Building the Kantorovich potential of four electrons on 12 sites of a triangular lattice

A finite lattice model has four electrons, at most one per site. Along two unit vectors at 60°, the sites are A (2,0), B (3,0), C (1,1), D (2,1), E (3,1), F (0,2), G (1,2), H (2,2), J (3,2), K (0,3), L (1,3), M (2,3):

    A B
   C D E
  F G H J
   K L M

The Coulomb pair energy 100/r is rounded to w = 100, 58, 50, 38, 33 at squared distances r² = 1, 3, 4, 7, 9. The mean occupations are ρ = A 0.5, B 0.1, C 0.5, D 0.2, E 0.3, F 0.5, G 0.2, H 0.2, J 0.5, K 0.3, L 0.2, M 0.5. A plan is a mixture of configurations (lists of occupied sites) with these means, and V is the least mean repulsion of any plan. No quantum state with these occupations has less.

The pair energies are
    B   C   D   E   F   G   H   J   K   L   M
A 100 100 100  58  50  58  50  38  38  38  33
B      58 100 100  38  50  58  50  33  38  38
C         100  50 100 100  58  38  58  50  38
D             100  58 100 100  58  50  58  50
E                  38  58 100 100  38  50  58
F                     100  50  33 100  58  38
G                         100  50 100 100  58
H                             100  58 100 100
J                                  38  58 100
K                                     100  50
L                                         100

Given any potential u on the sites, call a configuration's repulsion minus its sum of u its net energy. If c is the lowest of the 495 net energies, averaging gives V ≥ c + Σ u_i ρ_i. Start from the Hartree potential Σ_{j≠i} w_ij ρ_j, rounded: u = A 199, B 231, C 238, D 290, E 235, F 209, G 295, H 292, J 204, K 218, L 252, M 202. The lowest is BCHK, with c = 323 − 231 − 238 − 292 − 218 = −656, so V ≥ −656 + 910.8 = 254.8.

If every lowest configuration has at most k electrons in a set S, but ρ(S) > k, raising u on S by δ gains δ(ρ(S) − k), until a fuller configuration ties. Each step scans many sets for an S with a large gain. It lists the configurations that are lowest, then one that ties with them soonest and its present net energy.
1. S = ACEFJM has ρ = 2.8 but gets 1 from BCHK. BCJL has 2 there, at 292 − 231 − 238 − 204 − 252 = −633, so δ = 23. Now u = (222, 231, 261, 290, 258, 232, 295, 292, 227, 218, 252, 225), c = −679, V ≥ 296.2.
2. S = ACDFGHJKM has ρ = 3.4 but gets at most 3 from BCHK, BCJL. CDJK has 4 there, at 342 − 261 − 290 − 227 − 218 = −654, so δ = 25. Now u = (247, 231, 286, 315, 258, 257, 320, 317, 252, 243, 252, 250), c = −754, V ≥ 306.2.
3. S = ABCEFJKLM has ρ = 3.4 but gets 3 from BCHK, CDJK. CEKM has 4 there, at 292 − 286 − 258 − 243 − 250 = −745, so δ = 9. Now u = (256, 240, 295, 315, 267, 266, 320, 317, 261, 252, 261, 259), c = −781, V ≥ 309.8.
4. S = ABCJLM has ρ = 2.3 but gets 2 from BCHK, CDJK, CEKM. BCJK has 3 there, at 275 − 240 − 295 − 261 − 252 = −773, so δ = 8. Now u = (264, 248, 303, 315, 267, 266, 320, 317, 269, 252, 269, 267), c = −797, V ≥ 312.2.
5. S = AFG has ρ = 1.2 but gets none from BCHK, BCJK, BCJL, CDJK, CEKM. AEGM has 2 there, at 323 − 264 − 267 − 320 − 267 = −795, so δ = 2/2 = 1. Now u = (265, 248, 303, 315, 267, 267, 321, 317, 269, 252, 269, 267), c = −797, V ≥ 313.4.
6. S = ABCDEF has ρ = 2.1 but gets 2 from AEGM, AFHJ, BCGM, BCHK, BCJK, BCJL, CDJK, CEKM, DFJL. AEFM has 3 there, at 275 − 265 − 267 − 267 − 267 = −791, so δ = 6. Now u = (271, 254, 309, 321, 273, 273, 321, 317, 269, 252, 269, 267), c = −809, V ≥ 314.
7. S = ACFGKL has ρ = 2.2 but gets 2 from AEFM, AEGM, AFHJ, BCGM, BCHK, BCJK, BCJL, CDJK, CEKM, DFJL. AFJL has 3 there, at 275 − 271 − 273 − 269 − 269 = −807, so δ = 2. Now u = (273, 254, 311, 321, 273, 275, 323, 317, 269, 254, 271, 267), c = −813, V ≥ 314.4.
8. S = ACDHLM has ρ = 2.1 but gets at most 2 from AEFM, AEGM, AFHJ, AFJL, BCGM, BCHK, BCJK, BCJL, CDJK, CEKM, DFJL. AFHM has 3 there, at 321 − 273 − 275 − 317 − 267 = −811, so δ = 2. Now u = (275, 254, 313, 323, 273, 275, 323, 319, 269, 254, 273, 269), c = −817, V ≥ 314.6.

No set is short now, yet the lowest configurations still can't be mixed into ρ. Maximizing over all potentials at once, a linear program, gives u = (284, 250, 331, 320, 270, 284, 324, 316, 287, 254, 270, 287), c = −850 and V ≥ 314.7. Its lowest configurations do yield a plan, which attains that bound:
probability | configuration | repulsion | sum of u
0.2 | AFJL | 50 + 38 + 38 + 33 + 58 + 58 = 275 | 1125
0.2 | CDJK | 100 + 38 + 58 + 58 + 50 + 38 = 342 | 1192
0.1 | AEFM | 58 + 50 + 33 + 38 + 58 + 38 = 275 | 1125
0.1 | AFHJ | 50 + 50 + 38 + 50 + 33 + 100 = 321 | 1171
0.1 | AFHM | 50 + 50 + 33 + 50 + 38 + 100 = 321 | 1171
0.1 | BCGM | 58 + 50 + 38 + 100 + 38 + 58 = 342 | 1192
0.1 | CEGM | 50 + 100 + 38 + 58 + 58 + 58 = 362 | 1212
0.1 | CEKM | 50 + 58 + 38 + 38 + 58 + 50 = 292 | 1142
Hence V = 0.2·275 + 0.2·342 + 0.1·275 + 0.1·321 + 0.1·321 + 0.1·342 + 0.1·362 + 0.1·292 = 314.7, which is 140.71 below the mean field, Σ_{i<j} w_ij ρ_i ρ_j = 455.41. Relative to that 140.71, the gap was 43% initially, 6.0% after step 2, 1.8% after step 4, 0.50% after step 6 and 0.071% after step 8.

Other starting points would have given:
trial potential | u, rounded | lowest | V ≥ | gap
zero | 0, 0, 0, 0, 0, 0, 0, 0, 0, 0, 0, 0 | AEFM, AEKM, AFJL, BCJK, BCKM, BFJL | 275 | 28%
the Fermi–Amaldi potential, 3/4 of Σ_{j≠i} w_ij ρ_j | 149, 173, 178, 217, 176, 157, 222, 219, 153, 164, 189, 152 | BCHK | 272.2 | 30%
the potential of ρ less the one unit of charge nearest the site (its own first) | 149, 141, 188, 210, 165, 159, 215, 212, 154, 148, 172, 152 | DFJL | 298.8 | 11%